Periodic minorants for the fluxonium potential 4φ² + cos φ − 0.5 cos 2φ

A Josephson junction shunted by an inductor, at half a flux quantum, has H = 4n² + V in units of its charging energy, with V = 4φ² + cos φ − 0.5 cos 2φ. Here n = −i d/dφ, and φ runs over the whole line. Bound the two lowest levels, E₀ and E₁.

Bounds, including those on π² and E₁ − E₀, are rounded outwards (lower ones down, upper ones up). Gaps come from the printed numbers.

Replacing the cosines by −1.5 leaves an oscillator of frequency 8, so E₀ ≥ 2.50 and E₁ ≥ 10.50. To do better, take a whole number M, put z = cos(φ/M), and keep the first J of the positive terms in φ² = M²[2(1 − z) + (1/3)(1 − z)² + (4/45)(1 − z)³ + …], for |φ| ≤ πM. Neumann cuts at ±πM only lower the levels, so in each parity the lesser of the inner level and the least V outside is a lower bound. With M = 1, V > 37.7 outside, as π² > 9.8, and J = 1 gives V ≥ −z² − 7z + 8.5 inside. The inner problem's lowest even and odd states ψ have the sign of a factor G, so μₜ = ∫zᵗGψ dφ are moments of a positive measure (Handy and Bessis). Write (H − E)Gh(z) = GR, with primes for d/dz. Then ∫GRψ dφ = 0 is their recursion.
For E₀, with G = 1 and μ₀ = 1:
  R = (4z² − 4)h″ + 4zh′ + (−z² − 7z + 8.5 − E)h
  −μₜ₊₂ − 7μₜ₊₁ + [0.5(8t² + 17) − E]μₜ − 4t(t − 1)μₜ₋₂ = 0
  μ₂ = 8.5 − E − 7μ₁
  μ₃ = −59.5 + 7E + 61.5μ₁ − Eμ₁
  μ₄ = 616.75 − 82E + E² − 602μ₁ + 14Eμ₁
At E = 4.29,
  h = z⁴ + 5z³ + 21z² + 48.7z + 40.06
  h′ = 4z³ + 15z² + 42z + 48.7
  h″ = 12z² + 30z + 42
  R = −z⁶ − 12z⁵ + 12.21z⁴ + 5.35z³ − 4.55z² − 0.593z + 0.6526
R is positive for −1 < z < 1. As h > 0 too, the local energy E + R/h exceeds E, and E₀ > 4.29 (Barta).
For E₁, with G = sin(φ/2) and μ₀ = 1:
  R = (4z² − 4)h″ + (8z + 4)h′ + (−z² − 7z + 9.5 − E)h
  −μₜ₊₂ − 7μₜ₊₁ + [0.5(8t² + 8t + 19) − E]μₜ + 4tμₜ₋₁ − 4t(t − 1)μₜ₋₂ = 0
  μ₂ = 9.5 − E − 7μ₁
  μ₃ = −62.5 + 7E + 66.5μ₁ − Eμ₁
  μ₄ = 747.75 − 92E + E² − 692μ₁ + 14Eμ₁
At E = 10.62,
  h = z⁴ + 7z³ + 33z² + 96.7z + 109.1
  h′ = 4z³ + 21z² + 66z + 96.7
  h″ = 12z² + 42z + 66
  R = −z⁶ − 14z⁵ − 3.12z⁴ + 16.46z³ + 5.04z² − 2.404z + 0.608
R is positive for −1 < z < 1, with minimum 0.37 at z ≈ −0.820. Also h > 0, so E₁ > 10.62.

The table has the best bounds found for other M and J too, each with an exactly checked h. Diagonalization guides the choice of M, E and the highest moment, and the times leave out the lower orders run first. The gap is from E₀'s lower bound to its best upper bound, which is given below, relative to E₁ − E₀ ≈ 7.97.

M | J | highest moment in either parity | E₀ ≥ | E₁ ≥ | gap | seconds
1 | 1 | 8 | 4.30 | 10.63 | 0.037 | 0.1
1 | 2 | 8 | 4.516 | 11.88 | 0.0098 | 0.2
2 | 1 | 16 | 4.529 | 12.22 | 0.0082 | 0.3
2 | 3 | 16 | 4.59373 | 12.5625 | 8.4×10⁻⁵ | 0.3
3 | 4 | 24 | 4.5943911 | 12.568548 | 7.0×10⁻⁷ | 0.7
4 | 8 | 32 | 4.5943966573 | 12.568612123 | 4.6×10⁻¹⁰ | 2

For M = 2 and J = 3 the potential is (−360z⁴ − 128z³ + 1404z² − 4224z + 3353)/90. Moments up to z⁴, z⁸, z¹² and z¹⁶ give E₀ ≥ 0.4, 4.42, 4.5928 and 4.59373.

From above, a Gaussian of variance v, and φ times it, have the energies
  1/v + 4v + exp(−0.5v) − 0.5 exp(−2v)
  3/v + 12v + (1 − v) exp(−0.5v) − 0.5(1 − 4v) exp(−2v)

oscillator states of each parity | v | E₀ ≤ | E₁ ≤
1 | 0.5 | 4.59487 | 12.5734
4 | 0.5 | 4.5943996 | 12.568627
12 | 0.5 | 4.5943966610 | 12.568612157
45 | 0.2 | 4.5943966615 | 12.568612158

So the best bounds put the transition energy E₁ − E₀ in [7.9742154620, 7.9742154997].